Moment hierarchy for the spin-3/2 Heisenberg model on a bond-depleted body-centred cubic lattice, J = (0.8, −1)

Spins 3/2 sit on an infinite body-centred cubic lattice with 1/5 of its bonds removed. Its 3D cell has five sites (A, B1 to B4), and B2(1,0,0) is B2 shifted by (1,0,0) cells. Each cell's 16 bonds form two symmetry classes:
class 1, J₁ = 0.8: B1–B2, B1–B2(1,0,0), B1–B3, B1–B3(−1,0,0), B2–B4, B2–B4(−1,0,0), B3–B4, B3–B4(1,0,0) (making one-dimensional strands)
class 2, J₂ = −1: A–B1(0,0,−1), A–B1(−1,0,−1), A–B2, A–B2(1,0,0), A–B3(0,−1,−1), A–B3(−1,−1,−1), A–B4(0,−1,0), A–B4(1,−1,0) (making one-dimensional strands)
H = Σ J Sᵢ·Sⱼ counts each bond once, with ħ = 1. Bound the ground-state energy per site, e.

Bounds and proved ranges are rounded outwards (lower ends down, upper ends up), and a tiny safety margin can shift even round values. Gaps and percentages come from the printed numbers.

Let c₁, c₂ be the means of ⟨S·S⟩ over each class. Then e = 1.28 c₁ − 1.6 c₂. Adding angular momenta shows −c₂ ≥ −9/4 on a bond and 4c₁ ≥ −21/2 on a four-arm star (B1, B2, B3, B2(1,0,0), B3(−1,0,0)). Multiplying by 1.6 and 0.32 and summing gives e ≥ −6.9600.

Any state bounds e from above. These repeat a unit along the given cell vectors, perhaps with commuting or disjoint gates on top, so that interval arithmetic can evaluate them on the infinite lattice.
optimized unit | repeated by | e ≤
ten unentangled spins | (1,0,0) (1,−1,1) (0,1,1) | −6.48 + 10⁻⁶
ten spins with 32 commuting gates exp(−iθSᶻSᶻ), one a bond, in local axes | (1,0,0) (1,−1,1) (0,1,1) | −6.6326
two 8-site and four 1-site clusters | (2,0,0) (1,−1,1) (0,1,1) | −6.6018
two 8-site and four 1-site clusters joined by eight 2-site gates | (2,0,0) (1,−1,1) (1,−1,−1) | −6.6248

The matrix ⟨P†Q⟩ over any list of operators is positive semidefinite in every state. A ground state averaged over symmetries keeps its energy, so entries can be equated under translations and 8 point operations, and many vanish or coincide by spin symmetries and time reversal. Optimizing over the remaining entries, or moments, is a semidefinite program, whose dual certificate is verified in interval arithmetic. Lists are centred on A and B1, with 1 included, and reach is the sum of an operator's sites' distances from the centre, in bonds. For example, with A, B2, B1(0,0,−1) as sites 0 to 2, the matrix's real part, summed over components, includes
P \ Q | S₀ | S₁ | S₂ | iS₀×S₁ | iS₀×S₂
S₀ | 15/4 | c₂ | c₂ | −c₂ | −c₂
S₁ | c₂ | 15/4 | ⟨S₁·S₂⟩ | c₂ | 0
S₂ | c₂ | ⟨S₁·S₂⟩ | 15/4 | 0 | c₂
iS₀×S₁ | −c₂ | c₂ | 0 | 225/16 − c₂ − ⟨(S₀·S₁)²⟩ | (15/4)⟨S₁·S₂⟩ − Re⟨(S₀·S₁)(S₀·S₂)⟩
iS₀×S₂ | −c₂ | 0 | c₂ | (15/4)⟨S₁·S₂⟩ − Re⟨(S₀·S₁)(S₀·S₂)⟩ | 225/16 − c₂ − ⟨(S₀·S₂)²⟩

rung | operators added (how many at each centre) | moments | e ≥ | relative gap to −6.6326 | uncertified c₁, c₂ | seconds
1 | Sᵢ to reach 1 (9+7) | 14 | −10.8001 | 63% | −3.75, 3.75 | <0.1
2 | Sᵢ to reach 2 (35+27) | 69 | −10.8001 | 63% | −3.75, 3.75 | <0.1
3 | Sᵢ·Sⱼ on bonds to reach 1 (8+6) | 85 | −10.8001 | 63% | −3.75, 3.75 | <0.1
4 | Sᵢ×Sⱼ on bonds to reach 1 (8+6) | 85 | −6.8565 | 3.4% | −2.56, 2.24 | <0.1
5 | rank-2 SᵢSⱼ on bonds to reach 1 (8+6) | 85 | −6.8565 | 3.4% | −2.56, 2.24 | 0.1
6 | products of spins two steps apart to reach 2 (162+105) | 1017 | −6.7224 | 1.4% | −2.48, 2.22 | 1
7 | three-spin products to reach 2 (112+60) | 1289 | −6.7176 | 1.3% | −2.48, 2.21 | 2
8 | Sᵢ to reach 3 (75+77); Sᵢ·Sⱼ on bonds to reach 3 (48+40); Sᵢ×Sⱼ on bonds to reach 3 (48+40); rank-2 SᵢSⱼ on bonds to reach 3 (48+40) | 3920 | −6.6921 | 0.90% | −2.47, 2.21 | 23
Rank 2 is the symmetric traceless part of the tensor product, and pairs two steps apart get all three products. Three-spin products live on connected triples, as Sᵢ(Sⱼ·Sₖ) and Sᵢ·(Sⱼ×Sₖ). The levels of a bond require −c₂ ≥ −2.25, but rungs 1, 2 and 3 have −3.75, −3.75 and −3.75. Rung 4 has −2.24.

Starting from rung 7's −6.7176, each group of operators is either dropped or extended by one shell, and the extensions' gains were used to choose rung 8:
operators | e ≥ if dropped | next reach (how many) | moments | e ≥ if extended
Sᵢ | −6.7977 | 3 (75+77) | 2957 | −6.6959
Sᵢ·Sⱼ on bonds | −6.7204 | 3 (48+40) | 1956 | −6.7165
Sᵢ×Sⱼ on bonds | −6.7338 | 3 (48+40) | 2571 | −6.7100
rank-2 SᵢSⱼ on bonds | −6.7176 | 3 (48+40) | 3134 | −6.7176
products of spins two steps apart | −6.8142 | not run | – | –
three-spin products | −6.7224 | not run | – | –
Dropping products of spins two steps apart costs most, 0.0966 or 114% of that rung's gap. Of the extensions that were run, that of Sᵢ gains most, 0.0217 or 26% of that rung's gap. Adding Sᵢ×Sⱼ on bonds gained 3.9436 at first, but only 0.0162 of that is lost by dropping them now.

Rung 8 raises the −6.9600 worked out above to −6.6921, with a separate certificate that isn't printed. So −6.6921 ≤ e ≤ −6.6326, which is 0.1526 to 0.2121 below the unentangled state's −6.48. Quantum Monte Carlo on 1440 sites at temperature 1/20 gives an uncertified −6.6606 ± 0.0013, 53% of the way from the lower bound to the upper. Minimizing and maximizing a mean under rung 7 and e ≤ −6.6326 bounds it too.
symmetry-averaged mean | rung 8, uncertified | best trial state | proved range
c₁ | −2.465 | −2.416 | −2.533 to −2.371
c₂ | 2.211 | 2.213 | ≥ 2.119
S·S on A–B1 (2 steps) | −2.278 | not run | −2.505 to −2.007
S·S on A–A(1,0,0) (2 steps) | 2.248 | not run | ≥ 1.984
S·S on A–B3 (3 steps) | 2.209 | not run | ≥ 1.956
S·S on A–A(0,1,0) (3 steps) | −2.333 | not run | −2.600 to −1.980
S·S on A–A(2,0,0) (4 steps) | 2.248 | not run | not run

At other values of J₁, rung 7 and a state with commuting gates, its repeating unit and angles chosen afresh for each row, give these bounds, beside the rung's uncertified means:
J₁ | e ≥ | e ≤ | relative gap | c₁ | c₂ | S·S on A–B1
0.2 | −4.3600 | −4.3374 | 0.52% | −2.41 | 2.24 | −2.33
0.4 | −5.1386 | −5.0947 | 0.86% | −2.45 | 2.23 | −2.33
0.6 | −5.9258 | −5.8612 | 1.1% | −2.47 | 2.22 | −2.32
1 | −7.5123 | −7.4069 | 1.4% | −2.49 | 2.21 | −2.30
1.2 | −8.3093 | −8.1831 | 1.5% | −2.49 | 2.20 | −2.29
1.6 | −9.9091 | −9.7391 | 1.7% | −2.50 | 2.19 | −2.27